A ladder of bounds on the lowest ¹Σ⁺, ³Σ⁺ and ³Π levels of He₃⁴⁺ beside a charge −1 (line, R = 1.25 bohr)

Two electrons move in the continuum around fixed point charges: He(1), He(2), X and He(3) lie on a line in that order, with spacing R, where R = 1.25. In atomic units Ĥ = h₁ + h₂ + 1/r₁₂, with h = −∇²/2 − 2/r_He(1) − 2/r_He(2) + 1/r_X − 2/r_He(3). Energies omit the Coulomb energy among the centres, −2·2/1.25 + 4/1.25 − 2/2.5 + 4/2.5 + 4/3.75 ≈ 1.867. The point group is C∞v, of whose rotations about the z axis only multiples of 45° are used to sort the states. In each of the sectors ¹Σ⁺ (totally symmetric), ³Σ⁺ and ³Π (transforming like x), the levels are E₀ ≤ E₁ ≤ …, with each multiplet counted once. Enclose E₀.

Bounds are rounded outwards (lower ones and ρ down, upper ones up). Percentage gaps come from the printed numbers.

The simplest bound drops the negative charge, which only repels the electrons, and unites the other centres. With the hydrogen-like g_A = −∇²/2 − 6/r_A, h ≥ (1/3)g_He(1) + (1/3)g_He(2) + (1/3)g_He(3), so dropping the electrons' own repulsion and filling each g's shells gives at least −36 for singlets (1s²) and −22.5 for triplets (1s 2s). The states of h below −0.577 are counted by the eigenvalues above 1 of its Birman–Schwinger kernel. Expanding that in 2024 Sturmians, with a bound on the rest, shows that eigenvalue number 32 is at most 0.99, so there are only 31: 11×σ + 6×π + 3×δ + φ. Gaussian orbitals |i⟩ approximate those, and 2×π + 3×σ more allow for correlation. Bounds on their residuals prove h ≥ Σ eᵢ|i⟩⟨i| − 0.577(1 − P), where P projects on all 38. These are the main ones used below, with their radius about the centre of |charge|, their mean inverse distance from each kind of centre (which shows where they sit) and their e:

orbital | √⟨r²⟩ | ⟨1/r_He(1)⟩ | ⟨1/r_He(2)⟩ | ⟨1/r_X⟩ | ⟨1/r_He(3)⟩ | e
1σ | 1.50 | 1.59 | 1.44 | 0.54 | 0.32 | −4.076
2σ | 1.61 | 1.38 | 1.47 | 0.63 | 0.39 | −2.842
3σ | 2.15 | 0.31 | 0.45 | 0.75 | 1.93 | −2.558
1π | 2.08 | 0.69 | 0.69 | 0.46 | 0.31 | −1.782
4σ | 2.7 | 0.56 | 0.55 | 0.41 | 0.33 | −1.504
2π | 2.8 | 0.37 | 0.40 | 0.47 | 0.46 | −1.215
3π | 3.9 | 0.37 | 0.40 | 0.31 | 0.25 | −0.960
4π | 3.6 | 0.34 | 0.32 | 0.33 | 0.36 | −0.858

¹Σ⁺ has 14·15/2 (σ⊗σ) + 8·9/2 (π⊗π) + 3·4/2 (δ⊗δ) + 1·2/2 (φ⊗φ) = 148 configurations. ³Σ⁺ has 14·13/2 (σ⊗σ) + 8·7/2 (π⊗π) + 3·2/2 (δ⊗δ) = 122 configurations. ³Π has 14·8 (σ⊗π) + 8·3 (π⊗δ) + 3·1 (δ⊗φ) = 139 configurations. Without repulsion a configuration has its bare energy, the sum of its e. A state with an electron outside P is only known to lie above −4.076 − 0.577 = −4.653, a ceiling on every bound from these orbitals. Bazley's projection restores part of the repulsion: by Cauchy–Schwarz, 1/r₁₂ is at least the operator that is (Q r₁₂ Q)⁻¹ on a set Q of configurations and 0 elsewhere, so that replacement lowers every level.

Alone in Q, a configuration is lifted by 1/⟨r₁₂⟩, which is less than its true ⟨1/r₁₂⟩, while the others stay at their bare energies. The lowest few are:

sector | configuration | bare | ⟨r₁₂⟩ | bare + 1/⟨r₁₂⟩ | ⟨1/r₁₂⟩
¹Σ⁺ | (1σ)² | −4.076 − 4.076 = −8.152 | 1.116 | −7.26 | 1.18
¹Σ⁺ | 1σ 2σ | −4.076 − 2.842 = −6.918 | 1.075 | −5.99 | 1.32
¹Σ⁺ | 1σ 3σ | −4.076 − 2.558 = −6.634 | 3.261 | −6.33 | 0.360
¹Σ⁺ | (2σ)² | −2.842 − 2.842 = −5.684 | 1.525 | −5.03 | 0.973
³Σ⁺ | 1σ 2σ | −4.076 − 2.842 = −6.918 | 1.626 | −6.30 | 0.712
³Σ⁺ | 1σ 3σ | −4.076 − 2.558 = −6.634 | 3.278 | −6.33 | 0.334
³Σ⁺ | 1σ 4σ | −4.076 − 1.504 = −5.580 | 2.439 | −5.17 | 0.475
³Σ⁺ | 2σ 3σ | −2.842 − 2.558 = −5.400 | 3.284 | −5.10 | 0.338
³Π | 1σ 1π | −4.076 − 1.782 = −5.858 | 1.908 | −5.33 | 0.617
³Π | 1σ 2π | −4.076 − 1.215 = −5.291 | 3.175 | −4.98 | 0.374
³Π | 1σ 3π | −4.076 − 0.960 = −5.036 | 3.411 | −4.74 | 0.370
³Π | 1σ 4π | −4.076 − 0.858 = −4.934 | 3.786 | −4.67 | 0.321

With Q made of all configurations of the lowest orbitals (26 s in all), each sector's first two levels are bounded as follows:

orbitals | size of Q in ¹Σ⁺ | E₀ ≥ | E₁ ≥ | size of Q in ³Σ⁺ | E₀ ≥ | E₁ ≥ | size of Q in ³Π | E₀ ≥ | E₁ ≥
1 | 1 | −7.256 | −6.918 | 0 | −6.918 | −6.634 | 0 | −5.858 | −5.291
2 | 3 | −7.227 | −6.634 | 1 | −6.634 | −6.303 | 0 | −5.858 | −5.291
3 | 6 | −7.223 | −6.342 | 3 | −6.364 | −6.244 | 0 | −5.858 | −5.291
5 | 7 | −7.217 | −6.342 | 3 | −6.364 | −6.244 | 3 | −5.334 | −5.291
8 | 13 | −7.199 | −6.341 | 7 | −6.362 | −6.238 | 8 | −5.326 | −5.036
12 | 25 | −7.195 | −6.340 | 16 | −6.360 | −6.230 | 14 | −5.324 | −5.036
18 | 47 | −7.188 | −6.338 | 34 | −6.359 | −6.227 | 36 | −5.313 | −4.964
31 | 94 | −7.185 | −6.338 | 73 | −6.358 | −6.224 | 87 | −5.310 | −4.959
34 | 113 | −7.149 | −6.337 | 90 | −6.356 | −6.214 | 108 | −5.302 | −4.954
38 | 148 | −7.128 | −6.337 | 122 | −6.354 | −6.195 | 139 | −5.294 | −4.953

For a normalized ψ of K symmetrized correlated Gaussians, λ = ⟨Ĥ⟩ is an upper bound and r = (Ĥ − λ)ψ is the residual. If λ < ρ ≤ E₁, then (Ĥ − E₀)(Ĥ − ρ) ≥ 0, which gives Temple's E₀ ≥ λ − ‖r‖²/(ρ − λ). Even with half its kinetic energy, h is certified to stay above −7.2. So with T the electrons' kinetic energy and any s > 0, Ĥ + c ≥ (T + s)/2 for c = 14.4 + s/2. Dividing the product by Ĥ + c discounts the residual's short wavelengths, and gives the weighted bound E₀ ≥ λ − μ(ρ + c)/(ρ − λ) for a certified μ ≥ 2⟨r|(T + s)⁻¹|r⟩. Both norms are rounded up far enough to cover the rounding of λ.

¹Σ⁺ has ρ = −6.337, s = 5 and c = 16.9:

K | λ | ‖r‖² | μ | Temple's bound | weighted bound | seconds
4 | −6.959 | 8.33 | 0.179 | −20.4 | −9.999 | 0.1
8 | −7.026 | 5.01 | 0.0584 | −14.30 | −7.922 | 0.2
16 | −7.052 | 3.15 | 0.0151 | −11.46 | −7.276 | 0.4
32 | −7.0588 | 1.70 | 0.00295 | −9.42 | −7.1020 | 0.9
64 | −7.06011 | 0.681 | 0.000496 | −8.002 | −7.06736 | 2.6
128 | −7.060294 | 0.295 | 4.64×10⁻⁵ | −7.469 | −7.060972 | 8.7
256 | −7.0603102 | 0.101 | 4.30×10⁻⁶ | −7.200 | −7.0603730 | 33

In the last row ρ − λ = 0.7233102, so the weighted bound subtracts 4.30×10⁻⁶·10.563/0.7233102 ≤ 0.0000628.

³Σ⁺ has ρ = −6.195, s = 5 and c = 16.9:

K | λ | ‖r‖² | μ | Temple's bound | weighted bound | seconds
4 | −6.151 | 9.52 | 0.263 | no bound | no bound | 0.09
8 | −6.257 | 6.80 | 0.0857 | −116.0 | −21.055 | 0.2
16 | −6.300 | 4.47 | 0.0352 | −48.9 | −9.889 | 0.4
32 | −6.320 | 2.75 | 0.0106 | −28.4 | −7.228 | 0.8
64 | −6.325 | 1.37 | 0.00157 | −16.9 | −6.455 | 2.4
128 | −6.3261 | 0.571 | 0.000164 | −10.69 | −6.3395 | 8.0
256 | −6.32624 | 0.178 | 1.48×10⁻⁵ | −7.69 | −6.32745 | 31

In the last row ρ − λ = 0.13124, so the weighted bound subtracts 1.48×10⁻⁵·10.705/0.13124 ≤ 0.00121.

³Π has ρ = −4.953, s = 5 and c = 16.9 (its Gaussians also reach ³Φ, which Bazley's bound puts above −4.653):

K | λ | ‖r‖² | μ | Temple's bound | weighted bound | seconds
4 | −5.184 | 4.58 | 0.111 | −25.1 | −10.925 | 0.1
8 | −5.249 | 3.49 | 0.0374 | −17.1 | −6.759 | 0.4
16 | −5.267 | 2.03 | 0.0116 | −11.74 | −5.709 | 0.8
32 | −5.2734 | 1.08 | 0.00249 | −8.65 | −5.3663 | 1.9
64 | −5.2745 | 0.533 | 0.000502 | −6.94 | −5.2932 | 4.8
128 | −5.27471 | 0.253 | 0.000109 | −6.062 | −5.27876 | 16
256 | −5.27475 | 0.135 | 2.84×10⁻⁵ | −5.695 | −5.27581 | 50

In the last row ρ − λ = 0.32175, so the weighted bound subtracts 2.84×10⁻⁵·11.947/0.32175 ≤ 0.00106.

Here are the lower bounds together. In brackets is each one's gap to the best upper bound, relative to the ionization energy (the ion's ground energy, from a separate trial function, less this level's upper bound: −4.067 + 7.060 = 2.993 for ¹Σ⁺, −4.067 + 6.326 = 2.259 for ³Σ⁺, −4.067 + 5.274 = 1.207 for ³Π).

method | ¹Σ⁺ | ³Σ⁺ | ³Π
united positive centres | −36 (967%) | −22.5 (716%) | −22.5 (1427%)
bare | −8.152 (36%) | −6.918 (26%) | −5.858 (48%)
Bazley, one configuration | −7.256 (6.5%) | −6.634 (14%) | −5.335 (5.0%)
Bazley, 38 orbitals | −7.128 (2.3%) | −6.354 (1.2%) | −5.294 (1.6%)
Temple | −7.200 (4.7%) | −7.69 (60%) | −5.695 (35%)
weighted | −7.0603730 (0.0021%) | −6.32745 (0.054%) | −5.27581 (0.088%)
E₀ ∈ | [−7.0603730, −7.0603102] | [−6.32745, −6.32624] | [−5.27581, −5.27475]

³Σ⁺ − ¹Σ⁺ is in [0.7328602, 0.7341330], and the first row whose bound on ³Σ⁺ proves that order is "bare". ³Π − ¹Σ⁺ is in [1.7845002, 1.7856230], and the first row whose bound on ³Π proves that order is "bare". The lowest triplet is ³Σ⁺, as the same methods give ³Π ≥ −5.27581, ³Δ ≥ −4.765 and at least −4.653 in every other sector. The last trial functions have these means, which are not bounds (Σ runs over the electrons, and equivalent centres are averaged):

state | kinetic energy | r₁₂ | 1/r₁₂ | Σ1/r_He(1) | Σ1/r_He(2) | Σ1/r_X | Σ1/r_He(3)
¹Σ⁺ | 3.727 | 1.30 | 0.979 | 2.974 | 2.814 | 1.103 | 0.647
³Σ⁺ | 3.992 | 3.19 | 0.356 | 2.034 | 1.891 | 1.281 | 2.053
³Π | 2.816 | 2.25 | 0.526 | 2.145 | 2.020 | 0.988 | 0.638